Bounds on the charge gap of a C₁₂H₁₀ hydrocarbon with two pentagons in the Hubbard model

The molecule is C₁₂H₁₀, with the SMILES C=C1C=CC=C1C1=CC=CC1=C. Its 12 carbons, numbered in that order, have one π orbital each, and the 13 bonds are 1–2–…–12, 2–6 and 7–11. The Hamiltonian is H = −Σ tᵢⱼhᵢⱼ + U Σ nᵢ↑nᵢ↓, where hᵢⱼ = Σσ (c†ᵢσ cⱼσ + h.c.) hops along a bond. The hopping tᵢⱼ is 1.1 on 1–2, 3–4, 5–6, 7–8, 9–10 and 11–12, and 0.9 on the other bonds, with U = 4.

E(N) is the lowest energy of this finite lattice model with N π electrons and any spin. We bound Δ = E(13) + E(11) − 2E(12), the model's ionization energy less its electron affinity.

Bounds are rounded outwards (lower ones down, upper ones up). Differences and percentages come from the printed numbers.

The Hückel levels are −2.3280, −1.9722, −1.0724, −1.0157, −1.0062, −0.4747, 0.2717, 0.5083, 1.4730, 1.7066, 1.7619 and 2.1477, so 12 free electrons close a shell below a gap of 0.7464. Atom by atom, the frontier orbitals are (0.08, 0.03, −0.42, −0.21, 0.40, 0.34, −0.34, −0.40, 0.21, 0.42, −0.03, −0.08) at −0.4747 and (0.46, −0.11, −0.31, 0.17, 0.33, −0.22, −0.22, 0.33, 0.17, −0.31, −0.11, 0.46) at 0.2717.

energy | N = 11 | N = 12 | N = 13 | second difference
free electrons | −15.2637 | −15.7384 | −15.4667 | 0.7464
least interaction energy | 0 | 0 | 4 | 4
best determinant found (upper bounds) | −6.614 | −5.519 | −2.793 | 1.631
Lanczos vector (upper bounds) | −8.444 | −7.365 | −4.609 | 1.677

The Lanczos vectors have spins 1/2, 0 and 1/2. To prove Δ > 0, lower bounds on E(11) and E(13) must add up to more than 2×(−7.365) = −14.730. For each N we minimize ⟨H⟩ over moments for which ⟨A†B⟩ is a positive semidefinite matrix and ⟨A†(Σnᵢ − N)⟩ = 0, averaging over the symmetry (1↔12, 2↔11, 3↔10, 4↔9, 5↔8, 6↔7), and verify the dual solution in interval arithmetic. For N = 11 and 13 every multiplet has a member with total Sᶻ = ½, so that is fixed too. Rung 0 draws A and B from 1, cᵢσ, nᵢ, nᵢ↑nᵢ↓, cᵢ↑cᵢ↓ and the spins Sᵢ, and each later rung adds a family, all together with adjoints, spin-rotated images and i ↔ j.

rung | added | most moments | seconds | E(11) ≥ | E(12) ≥ | E(13) ≥ | Δ ≥ | Δ ≤
0 | – | 468 | 1.0 | −15.261 | −15.568 | −11.467 | −11.998 | 18.083
1 | nᵢ↓cᵢ↑ on the 12 atoms | 672 | 1.4 | −9.755 | −8.465 | −5.894 | −0.919 | 3.877
2 | Sᶻᵢcⱼ↑ + S⁻ᵢcⱼ↓ on the 13 bonds | 1525 | 8.7 | −9.072 | −7.777 | −5.225 | 0.433 | 2.501
3 | Sᶻᵢcₖ↑ + S⁻ᵢcₖ↓ on the 18 pairs i, k two bonds apart | 3682 | 79 | −8.882 | −7.560 | −4.985 | 0.863 | 2.067

Rung 2 is the first to prove Δ > 0. By the last, 12 electrons are favoured over both 11 and 13 for every chemical potential between −7.365 + 8.882 = 1.517 and −4.985 + 7.365 = 2.380. From rung 3 on, the interaction provably widens the free gap of 0.7464. The last brackets on the three energies are 0.438, 0.195 and 0.376 wide, which makes that on Δ 1.204 wide, or 72% of the trial states' |Δ|.

Rung 2 gives these bounds when it is told less about the sector.

rung 2 with | E(11) ≥ | E(12) ≥ | E(13) ≥ | Δ ≥ | Δ ≤
no condition on Sᶻ | −9.124 | −7.777 | −5.268 | 0.338 | 2.501
only ⟨Σnᵢ⟩ = N | −9.124 | −7.777 | −5.268 | 0.338 | 2.501

These are some of the last rung's uncertified moments, with the symmetry-averaged trial states' in brackets.

moment | N = 11 | N = 12 | N = 13
⟨n₁⟩ | 0.925 (0.939) | 0.983 (0.982) | 1.048 (1.035)
⟨n₂⟩ | 0.927 (0.948) | 0.988 (0.987) | 1.071 (1.065)
⟨n₃⟩ | 0.924 (0.932) | 1.007 (1.011) | 1.085 (1.083)
⟨n₄⟩ | 0.929 (0.940) | 1.004 (1.004) | 1.080 (1.080)
⟨n₅⟩ | 0.905 (0.877) | 1.006 (1.005) | 1.105 (1.120)
⟨n₆⟩ | 0.890 (0.864) | 1.011 (1.011) | 1.110 (1.117)
Σ⟨nᵢ↑nᵢ↓⟩ | 0.900 (1.014) | 1.218 (1.242) | 1.933 (2.033)

For other values of U rung 2 gives:

U | E(11) | E(12) | E(13) | Δ ≥ | trial Δ | Δ ≤
1 | [−13.061, −12.968] | [−13.015, −12.944] | [−12.270, −12.174] | 0.557 | 0.746 | 0.888
2 | [−11.365, −11.091] | [−10.837, −10.631] | [−9.564, −9.289] | 0.333 | 0.882 | 1.294
8 | [−6.802, −5.865] | [−4.661, −4.249] | [1.140, 2.033] | 2.836 | 4.666 | 5.490
16 | [−5.161, −4.156] | [−2.460, −2.221] | [10.841, 11.800] | 10.122 | 12.086 | 12.564